Barta bounds for the 3dδ level of NeH¹⁰⁺ at R = 1.2

An electron in ℝ³ has H = −½Δ − 10/r_A − 1/r_B in atomic units, with A and B fixed 1.2 apart. With ξ = (r_A+r_B)/1.2 and η = (r_B−r_A)/1.2, 3dδ is ρ²e^(2iφ)f(ξ)g(η), in cylindrical ρ and φ, where f has no node and g has no node. We enclose its energy E without any integral.

Bounds are rounded outwards (lower ones down, upper ones up). Gaps come from the printed bounds.

The atomic ψ = ρ²e^(2iφ)exp(−(10/3)r_A) has Hψ/ψ = −50/9 − 1/r_B, which has no floor. With both cusps, ρ²e^(2iφ)exp(−(10/3)r_A − (1/3)r_B) has Hψ/ψ = −101/18 − (10/9)cos θ, where AB subtends θ at the electron, so −121/18 ≤ E ≤ −9/2.

For E = −(25/18)p², 2r_Ar_B(H−E) acts on fg as the sum of
X = −(ξ²−1)∂² − 6ξ∂ + p²(ξ²−1) − 13.2ξ and Y = −(1−η²)∂² + 6η∂ + p²(1−η²) − 10.8η.
X's lowest eigenvalue α and Y's lowest β grow with p and cancel at 3dδ, so α + β ≥ 0 at some p proves E ≥ −(25/18)p². By Barta's inequality they lie within the ranges of Xf/f and Yg/g for positive trial functions.

From below, take p = 2.125, t = (ξ−1)/(ξ+1) in [0,1), and f = (ξ+1)^(0.11) e^(−2.125ξ)h(t). Then Xf/f has the term (4.25×3.11 − 13.2)ξ ≥ 0.0175, and the rest is −0.7975 − 0.2321t − [t(1−t)²h″ + (3 − 10.28t − 1.22t²)h′]/h. Put h = exp(∫v dt) with v = 0.02. That makes the rest
−0.8575 − 0.0269t + 0.0252t² − 0.0004t³,
whose turning and end values are −0.8575 at t = 0, −0.8647 at 0.54 and −0.8596 at 1. Adding the ξ term's 0.0175, α ≥ −0.848.
Put g = exp(∫v dη) with v = 1.82 + 0.17η. Then Yg/g = 4.5156 − 10.8η − 4.5156η² − (1−η²)(3.4824 + 0.6188η + 0.0289η²) + 6η(1.82 + 0.17η)
= 1.0332 − 0.4988η − 0.0421η² + 0.6188η³ + 0.0289η⁴,
whose turning and end values are 0.9000 at η = −1, 1.1966 at −0.50, 0.8514 at 0.53 and 1.1400 at 1. So β ≥ 0.851, α + β ≥ 0.003, and E ≥ −(25/18)(2.125)² ≥ −6.272. Here and below, coefficients are shown rounded, but each step and value uses the exact ones.

From above, take p = 2.115, and f = (ξ+1)^(0.12) e^(−2.115ξ)h(t). Then Xf/f has the term (4.23×3.12 − 13.2)ξ ≤ −0.0024, and the rest is −0.8676 − 0.2544t − [t(1−t)²h″ + (3 − 10.22t − 1.24t²)h′]/h. Put h = exp(∫v dt) with v = 0.02. That makes the rest
−0.9276 − 0.0504t + 0.0256t² − 0.0004t³,
which runs from −0.9276 at t = 0 to −0.9528 at 1. Adding the ξ term's −0.0024, α ≤ −0.930.
Put g = exp(∫v dη) with v = 1.88 + 0.07η. Then Yg/g = 4.4732 − 10.8η − 4.4732η² − (1−η²)(3.6044 + 0.2632η + 0.0049η²) + 6η(1.88 + 0.07η)
= 0.8688 + 0.2168η − 0.4537η² + 0.2632η³ + 0.0049η⁴,
whose turning and end values are −0.0600 at η = −1, 0.9005 at 0.34, 0.8886 at 0.78 and 0.9000 at 1. So β ≤ 0.901, α + β ≤ −0.029, and E ≤ −(25/18)(2.115)² ≤ −6.212.

At p = 2.125, α's floor −0.848 becomes −1.02 without the coefficient 0.02. At p = 2.125, β's floor 0.851 becomes −9.78 without the coefficient 1.82 and −0.12 without the coefficient 0.17. Without (ξ+1)^(0.11), Xf/f would fall like −0.45ξ and give no bound.

Tuning p and the polynomials in the two exponents, of the listed degrees in t and η, gives these bounds on E. It starts from a fit to the finite-difference results below. The slack is how far the floors lie under α and β at the true p.
degrees | lower | upper | gap/(−E) | slack under α, β | time
0, 0 | −16.7 | −2.5 | 228% | 0.2, 12 | 4 ms
0, 1 | −6.73 | −6.17 | 9.0% | 0.2, 0.9 | 30 ms
1, 2 | −6.262 | −6.228 | 0.55% | 0.0003, 0.06 | 80 ms
1, 3 | −6.2409 | −6.2338 | 0.11% | 0.0003, 0.01 | 90 ms
2, 4 | −6.23690 | −6.23644 | 0.0074% | 9×10⁻⁶, 0.0008 | 0.1 s
3, 6 | −6.2365875 | −6.2365845 | 4.8×10⁻⁵% | <10⁻⁶, 4×10⁻⁶ | 0.2 s

Finite differences, uncertified, give E ≈ −6.23659 and α = −β ≈ −0.8979. At degree 2, the best Yg/g touches its floor at −1.00 (weight 0.07) and 0.53 (weight 0.93), the weights being the Lagrange multipliers of the search for the highest floor. As a distribution these have ⟨η⟩ = 0.42 and ⟨η²⟩ = 0.33, against the true 0.45 and 0.29.